The transverse-field Ising model on a pair of butterflies sharing a body site, at Γ = 2

With Pauli matrices on 7 sites, H = C − Γ Σ Xᵢ and C = Σ J ZᵢZⱼ over 10 bonds:
J = 2 on 2–4, 2–5, 2–6, 2–7
J = 1 on 1–2, 1–4, 1–5, 2–3, 3–6, 3–7
Bound the lowest energy E₀.

Bounds are rounded outwards (lower ones down, upper ones up), and the values g(b) are rounded down before they are summed. Errors come from the printed bounds.

C is least, −10, in 2 configurations, such as {1,2,3} down, which frustrates 1–2, 2–3. So −10 − 7×2 = −24 ≤ E₀ ≤ −14, the energy with every X = 1. Give each site half of its bonds' energy, of size at most ½Σ|J|. Xᵢ anticommutes with that, so E₀ ≥ −6×√(2² + 1.5²) − √(2² + 5²) ≥ −20.386.

No off-diagonal element is positive, so E₀ ≥ min Hψ/ψ over configurations, for any ψ > 0 (Barta). Take ψ = r^(C/2) with r = 0.836. If flipping site i raises C by 2bᵢ, then Hψ/ψ = Σ g(bᵢ) with g(b) = −b/2 − 2×0.836ᵇ, which is at least −5.334 at b = 10, −4.478 at 8, −3.683 at 6, −2.977 at 4, −2.669 at 3, −2.398 at 2, −2.172 at 1, −2 at 0, −1.893 at −1, −1.862 at −2, −1.924 at −3, −2.095 at −4, −2.859 at −6, −4.383 at −8, −6.995 at −10. The worst configuration at each value of C:
C | configurations | down spins of the worst | Hψ/ψ
−10 | 2 | {1,2,3} | g(6) + 4g(3) + 2g(1) ≥ −18.703
−8 | 4 | {1,2} | g(8) + 2g(3) + 3g(1) + g(−1) ≥ −18.225
−6 | 10 | {2} | g(10) + 4g(1) + 2g(−1) ≥ −17.808
−4 | 20 | {1,2,3,4} | 3g(3) + g(2) + g(1) + g(−1) + g(−3) ≥ −16.394
−2 | 20 | {1,2,4} | g(4) + g(3) + 2g(1) + 2g(−1) + g(−3) ≥ −15.7
0 | 24 | {1,4,6} | g(3) + 2g(1) + g(0) + 2g(−1) + g(−3) ≥ −14.723
2 | 22 | {1,3} | 2g(3) + 4g(−1) + g(−6) ≥ −15.769
4 | 4 | {1,4,5} | 2g(1) + g(0) + g(−1) + 3g(−3) ≥ −14.009
6 | 8 | {1,4} | 2g(1) + g(−1) + 3g(−3) + g(−4) ≥ −14.104
8 | 12 | {1} | g(3) + 2g(−1) + 3g(−3) + g(−8) ≥ −16.61
14 | 2 | {} | 6g(−3) + g(−10) ≥ −18.539
So Barta's bound is E₀ ≥ −18.703.

The eigenvector certifies −16.49059 ≤ E₀ ≤ −16.49058. It has mean X ≈ 0.82, and weight ≈ 0.17 on the 2 minima of C. Optimized Barta and Rayleigh bounds, with sizes counted after symmetry, and errors from that upper end relative to the 2.49058 that it gains below −14:
  log ψ ∝ C (1 parameter): −18.684 (88%) and −16.340 (6.0%)
  a weight per bond (3 parameters): −18.091 (64%) and −16.390 (4.0%)
  + ZᵢZⱼ at distance 2 (7 parameters): −16.774 (11%) and −16.4841 (0.26%)
  + any function of each bᵢ (15 parameters): −16.543 (2.1%) and −16.4889 (0.067%)
Minimizing ⟨H⟩ subject only to ⟨O†O⟩ ≥ 0 needs no enumeration. It gives −16.733 (9.7%; 24 moments) with O spanned by 1 and single Paulis, −16.733 (9.7%; 39 moments) with bond ZZ too and −16.506 (0.62%; 144 moments, 0.1 s) with all bond strings.

The two simple lower bounds at other fields, each retuned, with wC shared out among the sites and the rest bounded by C's minimum:
Γ | w | anticommutation ≥ | r | Barta ≥ | E₀ ≤
0.25 | 0.1 | −11.31 | 0.65 | −10.62 | −10.10
1 | 0.5 | −15.20 | 0.767 | −13.55 | −11.72
3 | 1 | −25.96 | 0.8737 | −24.58 | −22.66
10 | 1 | −71.86 | 0.9535 | −71.33 | −70.52